Ranking 4 shapes of H₆⁵⁺

Shape I: Sites 1–6 are fixed at (0,1,0), (1,0,0), (1,1,0), (1,1,1), (1,2,1) and (2,1,1), in units of 2.2.
Shape II: Sites 1–6 are fixed at (0,1,0), (0,1,1), (1,0,1), (1,1,1), (2,1,1) and (2,2,1), in units of 2.2.
Shape III: Sites 1–6 are fixed at (0,0,1), (1,0,1), (1,1,1), (2,1,0), (2,1,1) and (3,1,1), in units of 2.2.
Shape IV: Sites 1–6 are fixed at (0,0,0), (0,0,1), (0,1,1), (1,1,1), (1,2,1) and (2,2,1), in units of 2.2.
Each site holds a proton. An electron in ℝ³ has H = −½Δ − Σ Zᵢ/rᵢ in atomic units, Zᵢ being the 6 charges and rᵢ its distances to them. How do I, II, III and IV rank by the ground energy E, and by E + U with the nuclear repulsion U?

Bounds are rounded outwards (lower ones down, upper ones up). Differences and the percentage come from the printed bounds.

First, each one's point group, its repulsion, and the upper bound from an atomic orbital exp(−Zᵢrᵢ) on the best site:
I (C₂h): U = 5/2.2 + 6/√9.68 + 2/√14.52 + 2/√24.2 is in [5.13262, 5.13263]. Site 3 feels the potential 3/2.2 + 2/3.11 ≈ 2.01, and gives E ≤ −2.44.
II (C₁): U = 5/2.2 + 4/√9.68 + 1/√14.52 + 1/4.4 + 3/√24.2 + 1/√29.04 is in [4.84348, 4.84349]. Site 4 feels the potential 3/2.2 + 2/3.11 ≈ 2.01, and gives E ≤ −2.44.
III (C₁): U = 5/2.2 + 4/√9.68 + 1/√14.52 + 1/4.4 + 2/√24.2 + 1/√29.04 + 1/√48.4 is in [4.78394, 4.78395]. Site 5 feels the potential 3/2.2 + 1/3.11 + 1/4.92 ≈ 1.89, and gives E ≤ −2.33.
IV (C₁): U = 5/2.2 + 4/√9.68 + 1/√14.52 + 2/√24.2 + 1/√29.04 + 1/√38.72 + 1/6.6 is in [4.72515, 4.72516]. Site 4 feels the potential 2/2.2 + 2/3.11 + 1/3.81 ≈ 1.81, and gives E ≤ −2.27.

By Lieb's monotonicity theorem, E can't fall if none of the 15 distances shrinks. No matching of equal nuclei does that for any two of I, II, III and IV.

Write E = −k²/2. Relative to −½Δ + k²/2, each k/rᵢ has the eigenvalue 1/n on the nth shell of Sturmians (hydrogen orbitals with exponent k) about its site. Raising these to 1/(N+1) past shell N can only strengthen the attraction, and dropping them only weaken it, so finite matrices enclose E (Birman–Schwinger). The table has these enclosures, and how many of the 6 pairs they order.
N | I | II | III | IV | by E | by E+U | time
2 | [−3.66, −1.57] | [−3.65, −1.47] | [−3.65, −1.46] | [−3.64, −1.44] | 0 | 0 | 60 ms
4 | [−2.75, −2.43] | [−2.65, −2.23] | [−2.63, −2.17] | [−2.60, −2.10] | 0 | 0 | 0.1 s
6 | [−2.690, −2.643] | [−2.565, −2.498] | [−2.54, −2.42] | [−2.49, −2.38] | 4 | 3 | 0.4 s
8 | [−2.680, −2.660] | [−2.553, −2.528] | [−2.513, −2.480] | [−2.469, −2.436] | 6 | 4 | 2.3 s

N = 8 leaves open II/III, III/IV in E + U. The ground state is invariant under its point group, and the same shells give a floor ρ under the second invariant level. So an invariant Gaussian trial function with variance σ² has Temple's E ≥ ⟨H⟩ − σ²/(ρ − ⟨H⟩).
II: 678 functions (15 s) give E ≤ ⟨H⟩ ≤ −2.543474 and σ² ≤ 3.44×10⁻⁵; with ρ = −2.21, E(II) ≥ −2.543474 − 3.44×10⁻⁵/0.333474 ≥ −2.54358.
III: 678 functions (15 s) give E ≤ ⟨H⟩ ≤ −2.502090 and σ² ≤ 3.84×10⁻⁵; with ρ = −2.24, E(III) ≥ −2.502090 − 3.84×10⁻⁵/0.26209 ≥ −2.50224.
IV: 678 functions (15 s) give E ≤ ⟨H⟩ ≤ −2.457376 and σ² ≤ 4.35×10⁻⁵; with ρ = −2.22, E(IV) ≥ −2.457376 − 4.35×10⁻⁵/0.237376 ≥ −2.45756.

With the best bounds above, the differences in E are II − I in [0.116, 0.137], III − II in [0.04123, 0.04149] and IV − III in [0.04453, 0.04487]. So I < II < III < IV. The widest enclosure is 9.9% of the least difference between I and IV, 0.20244. The differences in E + U are III − IV in [0.01391, 0.01427], II − III in [0.01804, 0.01832] and I − II in [0.152, 0.173]. So IV < III < II < I.